Sharing the kinetic energy among the terms of the potential 4√r + 4r^(3/2) + r⁶ in two dimensions

In the continuum in two dimensions, H = −∇² + V(r) (ħ = 1, mass ½), with V(r) = 4√r + 4r^(3/2) + r⁶. Bound the lowest level E for |m| = 1, |m| = 2 and |m| = 4 by splitting H into three one-term problems. Errors, in brackets, are relative to the kinetic energy.

Bounds are rounded outwards (lower ones down, upper ones up), and the scaled levels ε are rounded down. Errors come from the printed numbers.

Give each term a share x of T = −∇². The lowest level of a sum is at least the sum of the lowest levels, which by scaling are 4^(4/5) x^(1/5) ε for 4√r, 4^(4/7) x^(3/7) ε for 4r^(3/2) and x^(3/4) ε for r⁶. Each ε is the level for coefficients of unit size. It depends on λ, where the centrifugal term is (λ² − ¼)/r². Validated node counts bound ε from below. The best shares make ⟨T⟩ equal in the pieces' own ground states. Next, λ²/r² can have its own shares y, so that a piece's kinetic part is proportional to x(−d²/dr² − 1/(4r²)) + yλ²/r², and its own λ is λ√(y/x). The best y make the pieces agree on ⟨1/r²⟩ too. Moments are uncertified, as is a piece's slack, which is its energy in the true state minus its lowest level. Errors are measured from the middle of the true level's interval.

For |m| = 1, λ = 1, and the true level has 13.0985 < E < 13.0986, ⟨T⟩ ≈ 5.77 and ⟨1/r²⟩ ≈ 2.78. With ε = 2.08626, 3.49335 and 6.29849, equal shares give 5.077 + 4.817 + 2.763, or E ≥ 12.65 (7.8%), and ⟨T⟩ ≈ 3.05, 6.19 and 6.22. Shares 0.152, 0.383 and 0.465 give 4.339 + 5.113 + 3.547, or E ≥ 12.99 (1.9%), with ⟨T⟩ ≈ 5.71, 5.72 and 5.72, and ⟨1/r²⟩ ≈ 3.16, 2.94 and 2.50. With both kinds of share:
term | x | y | own λ | ε | level | ⟨1/r²⟩ | share of slack
4√r | 0.11 | 0.194 | 1.3280 | 2.23023 | 4.3479 | 2.79 | 28%
4r^(3/2) | 0.34 | 0.426 | 1.1193 | 3.67639 | 5.1128 | 2.79 | 34%
r⁶ | 0.55 | 0.38 | 0.83121 | 5.61269 | 3.5846 | 2.79 | 38%
This sums to E ≥ 13.045 (0.93%), so y removes 51% of the error. The radial function r exp(−½(r/b)²) has ⟨H⟩ ≈ 2/b² + 4.53201√b + 6.43344b^(3/2) + 24b⁶. At b = 0.584 that is 5.8641 + 3.4634 + 2.8712 + 0.9521, so E ≤ 13.151 (0.91%). The radial function r exp(−½(r/b)^2.3) has ⟨H⟩ ≈ 2.56709/b² + 4.28694√b + 5.38998b^(3/2) + 10.3021b⁶. At b = 0.666 that is 5.7875 + 3.4985 + 2.9295 + 0.8990, so E ≤ 13.115 (0.29%).

For |m| = 2, λ = 2, and the true level has 18.8236 < E < 18.8237, ⟨T⟩ ≈ 9.31 and ⟨1/r²⟩ ≈ 1.48. With ε = 2.48857, 4.98674 and 10.8219, equal shares give 6.0558 + 6.8765 + 4.7475, or E ≥ 17.67 (12%), and ⟨T⟩ ≈ 3.63, 8.84 and 10.7. Shares 0.103, 0.307 and 0.59 give 4.788 + 6.638 + 7.285, or E ≥ 18.71 (1.2%), with ⟨T⟩ ≈ 9.30, 9.27 and 9.26, and ⟨1/r²⟩ ≈ 1.66, 1.58 and 1.40. With both kinds of share:
term | x | y | own λ | ε | level | ⟨1/r²⟩
4√r | 0.063 | 0.127 | 2.8396 | 2.76377 | 4.8197 | 1.48
4r^(3/2) | 0.24 | 0.347 | 2.4049 | 5.56965 | 6.6717 | 1.48
r⁶ | 0.697 | 0.526 | 1.7374 | 9.56177 | 7.2940 | 1.48
This sums to E ≥ 18.785 (0.42%), so y removes 66% of the error. The radial function r² exp(−½(r/b)^2.4) has ⟨H⟩ ≈ 4.34619/b² + 4.67901√b + 6.77435b^(3/2) + 18.0541b⁶. At b = 0.683 that is 9.3168 + 3.8669 + 3.8238 + 1.8327, so E ≤ 18.841 (0.19%).

For |m| = 4, λ = 4, and the true level has 31.5431 < E < 31.5432, ⟨T⟩ ≈ 17.8 and ⟨1/r²⟩ ≈ 0.852. With ε = 3.08742, 7.78024 and 21.9019, equal shares give 7.51 + 10.73 + 9.61, or E ≥ 27.8 (21%), and ⟨T⟩ ≈ 4.51, 13.8 and 21.6. Shares 0.0599, 0.214 and 0.7261 give 5.330 + 8.873 + 17.228, or E ≥ 31.43 (0.64%), with ⟨T⟩ ≈ 17.8, 17.8 and 17.8, and ⟨1/r²⟩ ≈ 0.927, 0.899 and 0.832. With both kinds of share:
term | x | y | own λ | ε | level | ⟨1/r²⟩
4√r | 0.029 | 0.0697 | 6.2012 | 3.59098 | 5.36217 | 0.852
4r^(3/2) | 0.14 | 0.238 | 5.2154 | 9.39494 | 8.93271 | 0.852
r⁶ | 0.831 | 0.6923 | 3.6510 | 19.793 | 17.22711 | 0.852
This sums to E ≥ 31.521 (0.12%), so y removes 80% of the error. The radial function r⁴ exp(−½(r/b)^2.5) has ⟨H⟩ ≈ 8.48388/b² + 5.17113√b + 8.92086b^(3/2) + 40.139b⁶. At b = 0.69 that is 17.8195 + 4.2955 + 5.1131 + 4.3317, so E ≤ 31.560 (0.095%).